A one-dimensional cluster A₂BC with contact forces

The real line holds two bosons A of mass 9, one particle B of mass 2 and one particle C of mass 2. H = Σpᵢ²/2mᵢ + Σgᵢⱼδ(xᵢ − xⱼ) over six pairs (ħ = 1), where g(AA) = −1, g(AB) = −2, g(AC) = −1 and g(BC) = −4. Is A₂BC stable, and where is the bottom E of its spectrum?

Decimal bounds, including those on the margin of stability, are rounded outwards (lower ones down, upper ones up). Percentages come from the printed bounds.

A pair of reduced mass μ has the cusp exp(−κ|x|), with κ = −μg: κ(AA) = 1 × 9/2 = 9/2, κ(AB) = 2 × 18/11 = 36/11, κ(AC) = 1 × 18/11 = 18/11 and κ(BC) = 4 × 1 = 4. So A₂ is bound at −½ × 9/2 × 1 = −9/4, AB is bound at −½ × 36/11 × 2 = −36/11, AC is bound at −½ × 18/11 × 1 = −9/11 and BC is bound at −½ × 4 × 4 = −8.

Hall–Post: the internal kinetic energy is the sum of the pairs' relative ones with weights (mᵢ + mⱼ)/22, and each weight divides that pair's energy. That gives E ≥ −(9/4)/(9/11) − 2 × (36/11)/(1/2) − 2 × (9/11)/(1/2) − 8/(2/11) = −2777/44 ≥ −63.1137.

Barta: E is at least the least Hψ/ψ of any positive ψ. The product ψ of the six cusps cancels every δ, and decays in each gap at the rate a = Σκ of the pairs spanning it. With vᵢ = −∂ᵢ ln ψ/mᵢ, the six orderings up to reflection have
ordering | a | v | Hψ/ψ = −Σ½mv² | probability
AABC | 207/22, 108/11, 80/11 | −23/22, −1/22, 14/11, 40/11 | −4761/968 − 9/968 − 196/121 − 1600/121 = −9569/484 | 0.2412
AACB | 207/22, 108/11, 116/11 | −23/22, −1/22, −4/11, 58/11 | −4761/968 − 9/968 − 16/121 − 3364/121 = −15905/484 | 0.1663
ABAC | 207/22, 295/22, 80/11 | −23/22, −2, 15/22, 40/11 | −4761/968 − 4 − 2025/968 − 1600/121 = −11729/484 | 0.1766
ABCA | 207/22, 295/22, 207/22 | −23/22, −2, 2, 23/22 | −4761/968 − 4 − 4 − 4761/968 = −8633/484 | 0.1365
ACAB | 207/22, 295/22, 116/11 | −23/22, −2, 7/22, 58/11 | −4761/968 − 4 − 441/968 − 3364/121 = −17993/484 | 0.1218
BAAC | 116/11, 295/22, 80/11 | −58/11, −7/22, 15/22, 40/11 | −3364/121 − 441/968 − 2025/968 − 1600/121 = −21089/484 | 0.1576
The least value, in BAAC, proves E ≥ −21089/484 ≥ −43.5724. The probabilities go as 1/Πa, and averaging with their unrounded values gives E ≤ −28.3426.

The v need not be a gradient. Squaring ∂ᵢ + mᵢvᵢ proves E ≥ −max Σ½mv² whenever the separation speeds of two neighbours, before and after their exchange, add up to at least −2g: 2 for AA, 4 for AB, 2 for AC and 8 for BC. The optimum rounds to this, with v reversed and negated in mirror images.
ordering | v | Σ½mv²
AABC | −1.18, −0.18, 1.52, 4.57 | 29.6069
AACB | −1.05, −0.05, 0.01, 4.96 | 29.5742
ABAC | −1.46, −1.37, 0.93, 3.76 | 29.49875
ABCA | −1.61, −1.7, 2.3, 1.47 | 29.5685
ACAB | −1.14, −1.49, 0.45, 4.54 | 29.59115
BAAC | −4.27, −0.36, 0.64, 2.99 | 29.5994
In BAAC, for instance, BA has 3.91 + 0.09 = 4 with ABAC, AA has 2 × 1 = 2 and AC has 2.35 − 0.35 = 2 with BACA. Hence E ≥ −29.6069.

For an upper bound, let the rate in a gap depend freely on the two groups that it separates: a = 10.8 for A–ABC, 9.6 for B–A₂C, 7.6 for C–A₂B, 10.5 for A₂–BC and 14.1 for AB–AC.
ordering | probability | v | Σ½mv² | contacts Σga
AABC | 0.2228 | −1.2, 1/30, 1.45, 3.8 | 23.03 | −10.8 − 21 − 30.4 = −62.2
AACB | 0.1764 | −1.2, 1/30, 0.45, 4.8 | 29.73 | −10.8 − 10.5 − 38.4 = −59.7
ABAC | 0.1659 | −1.2, −1.65, 13/18, 3.8 | 25.99 | −21.6 − 28.2 − 7.6 = −57.4
ABCA | 0.1168 | −1.2, −1.65, 1.65, 1.2 | 18.41 | −21.6 − 56.4 − 10.8 = −88.8
ACAB | 0.1314 | −1.2, −1.65, 0.5, 4.8 | 33.37 | −10.8 − 14.1 − 19.2 = −44.1
BAAC | 0.1867 | −4.8, −0.5, 13/18, 3.8 | 40.95 | −19.2 − 14.1 − 7.6 = −40.9
The unrounded entries give E ≤ −28.8487, and sums of 3, 8 and 24 such functions, with identical particles told apart and then symmetrized, give −28.9198, −29.0871 and −29.1191 (0.94 s).

Against E ≤ −29.1191, relative gaps are 117% for Hall–Post, 50% for Barta and 1.6% for the unrounded v, whose bound is −29.5769 (10 ms). Uncertified, the optimum's multipliers (and the trial state) give probability 0.200 (0.213) to AABC, 0.237 (0.209) to BAAC and 0.184 (0.176) to AACB, the trial state's three likeliest orderings, while ⟨δ⟩ is 6.65 (6.89) for AA, 5.72 (5.49) for AB, 4.40 (4.50) for AC and 5.21 (5.10) for BC.

The same bound on the fragments gives thresholds of at least −15.3079 for A + ABC, at least −12.2501 for C + A₂B, −41/4 for A₂ + BC, at least −5.0170 for B + A₂C and −45/11 for AB + AC. So A₂BC is stable, by at least 13.8112, or about 47% of |E|.